Stability against breakup of a biexciton with hole masses 12 and 1 and electron mass 1 in a plane

Four point charges move in a continuous plane, with H = Σ pᵢ²/2mᵢ + Σᵢ<ⱼ qᵢqⱼ/rᵢⱼ and ħ = 1. Particles 1 to 4 have charges +1, +1, −1, −1 and masses 12, 1, 1, 1. E is the bottom of the spectrum, at zero total momentum, with identical particles symmetric in space. Labels such as 13 name groups of particles. Is there a bound state, and by how much?

All bounds are rounded outwards (lower ones down, upper ones up), with T and the required −V rounded up. Percentages come from the printed numbers and, except the first trial function's, are rounded down.

By the HVZ theorem the continuum starts at the lowest breakup into two fragments. A trial energy proves binding only against lower bounds on those. A fragment with no attraction counts as 0, and a pair with attraction −g/r and ν = 1/mᵢ + 1/mⱼ has −2g²/ν. Triples are bounded below by a verified local energy (Barta) or by their pairs. Upper bounds come from Gaussians or from their own breakups. Rounded outwards:
13, 14: g = 1, ν = 13/12, energy [−1.8462, −1.8461]
23, 24: g = 1, ν = 2, energy −1
123, 124: [−1.8603, −1.8529], at least 0.36% below its pair 13
134: [−2.0758, −2.0616], at least 11% below its pair 13
234: [−1.1297, −1.1215], at least 12% below its pair 23

The breakups, up to symmetry, are:
fragments | their charges | energy
13 + 24 | 0, 0 | [−2.8462, −2.8461]
134 + 2 | −1, +1 | [−2.0758, −2.0616]
123 + 4 | +1, −1 | [−1.8603, −1.8529]
234 + 1 | −1, +1 | [−1.1297, −1.1215]
12 + 34 | +2, −2 | 0
The lowest is 13 + 24.

A first trial function is exp(−Σ aᵢⱼrᵢⱼ²), with a₁₃ = a₁₄ = 0.60, a₂₃ = a₂₄ = 0.16 and the rest zero. Its kinetic energy is Σaν ≈ (2 × 0.60 × 13/12 + 2 × 0.16 × 2) ≈ 1.94. Each ⟨1/r⟩ is √(2π/Ω), where Ω is the pair's resistance in a network of conductances aᵢⱼ: Ω₁₂ = 3.958, Ω₁₃ = Ω₁₄ = 1.491, Ω₂₃ = Ω₂₄ = 3.783, Ω₃₄ = 2.632. The potential energy is 1.260 − 2 × 2.053 − 2 × 1.289 + 1.545 ≈ −3.88. The total, about −1.94, is 32% short of −2.8462.

Sums of such Gaussians, symmetrized and with every aᵢⱼ locally optimized as a random search adds terms, under a growing cap on their widths, give in ball arithmetic the upper bounds U. Margins are relative, and rounded down.
Gaussians | U | margin below −2.8462 | seconds
1 | −2.35 | −17.5% | 0.02
3 | −2.86 | 0.484% | 0.07
8 | −3.07 | 7.86% | 0.2
20 | −3.1434 | 10.4% | 0.9
60 | −3.1571 | 10.9% | 2.1
200 | −3.1583 | 10.9% | 10

U first passes −2.8462 with three Gaussians. The system is bound, by at least 0.312. A separate splitting of H into triples gives E ≥ −3.720, so the binding energy is at most 0.874.

In the last trial state (⟨1/r⟩ is rounded so as to raise the energy, and ⟨r⟩ is uncertified):
pairs | qᵢqⱼ | ⟨1/r⟩ | ⟨r⟩ | ⟨r⟩ of the pair alone
12 | +1 | 1.2167 | 1.24 | –
13, 14 | −1 | 2.7442 | 0.807 | 0.542
23, 24 | −1 | 1.6702 | 1.15 | 1.00
34 | +1 | 1.2959 | 1.23 | –
Its potential energy is thus V ≤ −6.3162, and its kinetic energy is found to be T ≤ 2.0621/m₁ + 0.59150/m₂ + 1.1975/m₃ + 1.1975/m₄. For other masses the same state, best dilated, gives E ≤ −V²/(4T). That proves binding if it's below each breakup whose fragments don't have opposite charges, since a 1/r tail binds any that do. For example:
change | T | E ≤ | those breakups ≥ | verdict
m₁ × 0.8 | 3.2014 | −3.115 | −2.812 (13 + 24) | bound
m₁ × 1.25 | 3.1240 | −3.192 | −2.875 (13 + 24) | bound
m₂ × 0.8 | 3.3063 | −3.016 | −2.736 (13 + 24) | bound
m₂ × 1.25 | 3.0401 | −3.280 | −2.958 (13 + 24) | bound
m₃ × 0.8 | 3.4578 | −2.884 | −2.736 (14 + 23) | bound
m₃ × 1.25 | 2.9189 | −3.416 | −3.265 (13 + 24) | bound
m₃ and m₄ × 0.8 | 3.7571 | −2.654 | −2.389 (13 + 24) | bound
m₃ and m₄ × 1.25 | 2.6794 | −3.722 | −3.376 (13 + 24) | bound
At the original masses it's enough that −V ≥ 5.9965 > √(4 × 3.1584 × 2.8462). The repulsions add up to at most 2.513 and can only raise thresholds, so they could all be 12% stronger.